A particle in a nonomino

· A · · ·
· B · · ·
· C · · ·
D E F G H
I · · · ·

A to I are unit squares. Bound the lowest eigenvalue λ of the continuum −∇² in the lettered region, with ψ = 0 on its walls. Which shared edges matter most to the lower bound?

Bounds are rounded outwards (lower ones down, upper ones up). Gaps and losses come from the printed bounds.

Enlarging the region lowers λ, so the enclosing 5×5 box gives λ ≥ π²(1/25 + 1/25) ≥ 0.7895. Rounding it into a disc of the same area 9 also lowers it (Faber–Krahn), so λ ≥ 2.4048²π/9 ≥ 2.018. Along a wall-to-wall chord of length ℓ, the kinetic energy is at least π²/ℓ² per unit probability. Summed over the axis-parallel chords through a point, 1/ℓ² is 1/25 + 1/16 = 41/400 in E; 1/25 + 1/4 = 29/100 in D; 1/25 + 1 = 26/25 in F, G and H; 1/16 + 1 = 17/16 in A, B and C; 1/4 + 1 = 5/4 in I. So λ ≥ 41π²/400 ≥ 1.011.

The inscribed 5×1 rectangle DEFGH gives λ ≤ 26π²/25 ≤ 10.27. A better trial state mixes the normalized ground states of three rectangles, each extended by zero: u₁ on DEFGH (5×1, level 10.27), u₂ on ABCE (1×4, level 10.49) and u₃ on DI (1×2, level 12.34). Where they overlap, (∫uᵢuⱼ, ∫∇uᵢ·∇uⱼ) is (0.109, 0.111) for u₁u₂; (0.104, 0.300) for u₁u₃. These are rounded to the safe side, and ψ = 5u₁ + 4u₂ + u₃ has ∫ψ² ≥ 47.4 and ∫|∇ψ|² ≤ 444.37, so λ ≤ 9.375.

Hersch's method gives each shared edge its own number p, and adds p∫ψ² over that edge to the energy on one side and −p∫ψ² on the other, which changes nothing in total. Each square then separates into intervals with these Robin coefficients at their ends (∞ at walls), and λ is at least the lowest square's level. The table gives each interval's two coefficients and its ground state, with rounded constants and coordinates measured within the square, and adds up the exact levels, each rounded down.

square | x ends: ground state | y ends: ground state | level ≥
A | (∞, ∞): sin(πx) | (−1.9, ∞): sinh(1.80(1−y)) | 9.86 − 3.24 = 6.62
B | (∞, ∞): sin(πx) | (−1.8, 1.9): sinh(1.80(1−y) + 1.8) | 9.86 − 3.24 = 6.62
C | (∞, ∞): sin(πx) | (−1.8, 1.8): exp(−1.8y) | 9.86 − 3.24 = 6.62
D | (∞, −0.4): sin(1.26x) | (1.9, ∞): sin(2.27(1−y)) | 1.59 + 5.14 = 6.73
E | (0.4, 1.8): cos(1.26x − 0.31) | (∞, 1.8): sin(2.25y) | 1.59 + 5.04 = 6.63
F | (−1.8, 1.8): exp(−1.8x) | (∞, ∞): sin(πy) | −3.24 + 9.86 = 6.62
G | (−1.8, 1.9): sinh(1.80(1−x) + 1.8) | (∞, ∞): sin(πy) | −3.24 + 9.86 = 6.62
H | (−1.9, ∞): sinh(1.80(1−x)) | (∞, ∞): sin(πy) | −3.24 + 9.86 = 6.62
I | (∞, ∞): sin(πx) | (∞, −1.9): sinh(1.80y) | 9.86 − 3.24 = 6.62

Hence λ ≥ 6.62, set by A, B, C, F, G, H and I. Subdividing tightens this. Each row below uses the optimal p on its grid for the lower bound, and Rayleigh–Ritz with piecewise biquadratic functions for the upper one. Graded parts grow as 1:3:5:… from both ends.

parts per side | numbers p | functions | lower | upper | gap/upper | time
1 | 8 | 17 | 6.66 | 7.91 | 16% | 10 ms
2 equal | 52 | 105 | 7.00 | 7.79 | 10% | 20 ms
4 equal | 248 | 497 | 7.33 | 7.71 | 4.9% | 40 ms
8 equal | 1072 | 2145 | 7.50 | 7.68 | 2.3% | 0.1 s
8 graded | 1072 | 2145 | 7.582 | 7.663 | 1.1% | 0.1 s
16 graded | 4448 | 8897 | 7.636 | 7.660 | 0.31% | 0.6 s

The certificate's 6.62 closes 82% of the gap between Faber–Krahn's 2.018 and the upper bound 7.660.

The undivided squares give 6.665 with optimal p. Here one edge at a time is held at p = 0, a plain Neumann cut, and the others are re-optimized.

edge | size of its best p | λ ≥ | loss
C–E | 1.79 | 4.973 | 1.692
D–I | 1.89 | 5.732 | 0.933
E–F | 1.79 | 5.868 | 0.797
D–E | 0.43 | 6.267 | 0.398
B–C | 1.79 | 6.615 | 0.050
F–G | 1.79 | 6.644 | 0.021
A–B | 1.89 | 6.663 | 0.002
G–H | 1.89 | 6.664 | 0.001

The largest p, 1.89 at A–B (tied with two others), isn't the most needed: its two squares hold 0.7% of the best trial state, and those of C–E hold 69%.